Is there a gap in a four-state chain with the moves 01 ↔ 10, 02 ↔ 20 and 22 ↔ 31?

Each site of an infinite chain has the states |0⟩, |1⟩, |2⟩, |3⟩, and H = Σhᵢ, where hᵢ acts on 2 consecutive sites as P₁ + P₂ + P₃ + (1/2)P₄, with orthogonal projectors on
P₁: 3|01⟩ − |10⟩
P₂: 2|02⟩ − 3|20⟩
P₃: 2|22⟩ − 3|31⟩
P₄: |21⟩
Bound Δ, the infimum of the positive spectrum over all finite defects and domain walls between zero-energy states.

All bounds are rounded outwards (lower ones down, upper ones up). The percentage width comes from the printed bounds, as does the percentage after “at least”, which is rounded down.

The moves conserve the counts 2N(1) + N(2) and N(1) − N(3). Up to period 3, the repeating patterns on which no term acts are 0, 1, 3, 03, 23, 003, 033 and 233.

Upper bounds. H maps a finite defect in such patterns only to other shapes and positions of it, and any positive level among these is at least Δ (z is the Bloch phase per step, tried at ±1). A search of hundreds of defects for low levels gave these examples:
- …000 1 000… only hops, in steps of 1. On it 10H = 10 − 3z − 3z⁻¹. At z = 1 this is 2/5.
- …333 111… and …333 22 111… form a closed class, which stays in place. On it 26H = [[18,−12], [−12,21]]. Here the lowest level is (39 − 3√65)/52 ≤ 0.2849.
- …000 2 000… only hops, in steps of 1. On it 13H = 13 − 6z − 6z⁻¹. At z = 1 this is 1/13.

On 3 sites, h₁+h₂ splits the strings on which it acts into connected classes:
001 010 100 (and 1 more with this spectrum): [[9,−3,0], [−3,10,−3], [0,−3,1]]/10, eigenvalues 0, 7/10, 13/10
002 020 200: [[4,−6,0], [−6,13,−6], [0,−6,9]]/13, eigenvalues 0, 7/13, 19/13
012 102 120: [[117,−39,0], [−39,53,−60], [0,−60,90]]/130, characteristic polynomial x(65x² − 130x + 63), eigenvalues 0, (65 − √130)/65, (65 + √130)/65
013 103 (and 5 more with this spectrum): [[9,−3], [−3,1]]/10, eigenvalues 0, 1
021 201 210: [[105,−60,0], [−60,207,−39], [0,−39,78]]/130, characteristic polynomial 520x³ − 1560x² + 1260x − 297, eigenvalues 0.442, 0.693, 1.86
022 031 202 220 301 310: [[80,−60,−60,0,0,0], [−60,90,0,0,0,0], [−60,0,130,−60,0,0], [0,0,−60,130,0,−60], [0,0,0,0,117,−39], [0,0,0,−60,−39,103]]/130, eigenvalues 0, 0.287, 0.714, 1, 1.29, …
121 (and 4 more with this spectrum): 1/2
221 311: [[21,−12], [−12,18]]/26, characteristic polynomial 26x² − 39x + 9, eigenvalues (39 − 3√65)/52, (39 + 3√65)/52
222 231 312: [[8,−6,−6], [−6,9,0], [−6,0,9]]/13, eigenvalues 0, 9/13, 17/13

Lower bounds. Let εₘ be the least nonzero level of m consecutive terms with open ends. Terms more than 1 apart commute, so their products are ≥ 0, and ‖h‖ ≤ 1. Squaring the block and adding its translates, as Knabe did, then gives Δ ≥ (mεₘ − 1)/(m − 1), which no length below makes positive. More flexibly, a semidefinite program makes Σᵢⱼhᵢhⱼ/(m − |i − j|) − γΣhᵢ/m + Y⊗1 − 1⊗Y ≥ 0 on the block, where Y acts on the excited states of m − 1 terms, within each class of strings that they connect. Over all translates Y cancels and only distant products are missing, so H² ≥ γH and Δ ≥ γ.
m | largest matrix | εₘ ≥ | in the class of | unknowns in Y | γ | seconds
2 | 6 | 0.2848 | 221 | 4 | fails (≈ −0.37) | 0.02
3 | 12 | 0.1824 | 0222 | 50 | 0.0143 | 0.2
4 | 30 | 0.1368 | 02222 | 441 | 0.0448 | 0.8
5 | 75 | 0.1106 | 022222 | 3469 | 0.0458 | 11

What mattered at m = 4. Each version of that inequality is limited by a worst block state (uncertified), whose products at distance 0, 1, … add up to about the best γ, in units of its energy. With Y = 0 it has 15, 35, 35, 15% of its energy on successive terms, whereas Y forces equal shares.
version | % of its energy in the leading parts of h | products by distance | γ
Y = 0 | P₂: 82, P₃: 17, P₁: 1 | 1.000, −1.199, 0.082, 0.001 | none
no products beyond distance 1 | P₂: 75, P₃: 24, P₁: 1 | 1.000, −1.095 | none
full | P₂: 85, P₃: 15, the rest: <1 | 1.0000, −1.0256, 0.0704, ≈0 | 0.0448

So 0.0458 ≤ Δ ≤ 1/13, a width of 40% of the upper bound. The level ε₅ exceeds Δ by at least 43%.